Chiral XY chain with a biquadratic coupling in the potential 0.3(1 − cos x) + 0.1(1 − cos 2x)

An infinite classical chain has planar spins at angles xᵢ, and H = Σ [W(xᵢ₊₁ − xᵢ) + V(xᵢ)], with W(d) = 1 − cos(d − a) + 0.2(1 − cos 2d) and V(x) = 0.3(1 − cos x) + 0.1(1 − cos 2x). Bound the least energy per site, E₀, over all configurations and mean twists, for a = 30°, 70°, 90°, 105°, 150° and 175°.

Bounds are rounded outwards (lower ones down, upper ones up). Gaps come from the printed bounds.

Give the link from x to y the energy W(y − x) + (V(x) + V(y))/2 + u(y) − u(x). For any bounded u the last two terms telescope, so the cheapest link bounds E₀ from below. The symmetry (x, y) → (−y, −x) allows an odd u, so take u = Σ bₘ sin mx, with m = 1 to n. A linear program chooses the bₘ, and interval arithmetic on a refined grid, with a bound on the curvature between its points, proves each minimum. By periodicity only |y − x − a| ≤ π matters.

For a = 30°, the trial state, from a search of periodic ones, has every x = 0°. It gives E₀ ≤ 0.13398. With u = 0 a cheapest link runs from about −8° to 8°, and changes sin x by 0.28, which a chain cannot do on average. Percentages are relative to the upper bound.

n | bₘ | lower bound | gap
0 | – | 0.0667 | 50%
1 | 0.5 | 0.13397 | 0.0075%

For a = 70°, the trial state takes x = 0°, 13.7°, 34.7°, 73.5°, 145.3°, 214.7°, 286.5°, 325.3°, 346.3° and repeats 360° further on, a mean step of 40°. It gives E₀ ≤ 0.63320, while states with mean steps of 51.4° and 0° lie 1.7% and 3.9% higher (such comparisons use unrounded energies, and omit rivals with periods over 7 sites, which can lie closer or slightly lower). With u = 0 a cheapest link runs from about −20° to 20°, and changes sin x by 0.68.

n | bₘ | lower bound | gap
0 | – | 0.340 | 46%
1 | 0.37 | 0.5386 | 15%
2 | 0.387, 0.076 | 0.5988 | 5.4%
3 | 0.394, 0.082, 0.023 | 0.6215 | 1.8%
5 | not listed | 0.63112 | 0.33%
8 | not listed | 0.63286 | 0.054%

For a = 90°, the trial state takes x = 0°, 53.1°, 180°, 306.9° and repeats 360° further on, a mean step of 90°. It gives E₀ ≤ 0.73001, while states with mean steps of 72° and 102.9° lie 1.3% and 2.7% higher. With u = 0 a cheapest link runs from about −30° to 30°, and changes sin x by 1.0.

n | bₘ | lower bound | gap
0 | – | 0.524 | 28%
1 | 0.196 | 0.6941 | 4.9%
2 | 0.173, 0.024 | 0.7112 | 2.6%
3 | 0.160, 0.015, 0.022 | 0.72917 | 0.12%

For a = 105°, the trial state takes x = 42.9°, 180°, 317.1° and repeats 360° further on, a mean step of 120°. It gives E₀ ≤ 0.69193, while states with mean steps of 102.9° and 144° lie 5.0% and 7.7% higher. With u = 0 a cheapest link runs from about −51° to 51°, and changes sin x by 1.6.

n | bₘ | lower bound | gap
0 | – | 0.6160 | 11%
1 | 0.06 | 0.6626 | 4.2%
2 | 0.088, −0.027 | 0.69166 | 0.039%

For a = 150°, the trial state takes x = 0°, 180° and repeats 360° further on, a mean step of 180°. It gives E₀ ≤ 0.43398, while states with mean steps of 154.3° and 144° lie 7.2% and 22% higher. With u = 0 a cheapest link runs from about 2° to 165°, and changes sin x by 0.22.

n | bₘ | lower bound | gap
0 | – | 0.3615 | 17%
1 | 0.02 | 0.3639 | 16%
2 | 0.032, −0.147 | 0.4178 | 3.7%
3 | 0.0328, −0.1532, −0.0079 | 0.4233 | 2.5%
5 | not listed | 0.43113 | 0.66%
8 | not listed | 0.43378 | 0.046%

For a = 175°, the trial state takes x = 0°, 180° and repeats 360° further on, a mean step of 180°. It gives E₀ ≤ 0.30381, while states with mean steps of 154.3° and 205.7° lie 73% and 98% higher. With u = 0 a cheapest link runs from about 0° to 178°. A step is skipped if the linear program's unrounded optimum gains under 0.1% on the step before.

n | bₘ | lower bound | gap
0 | – | 0.30174 | 0.68%
1 | – | gains under 0.1% | –
2 | 0, −0.04 | 0.30379 | 0.0066%

The lower bounds took 6 s.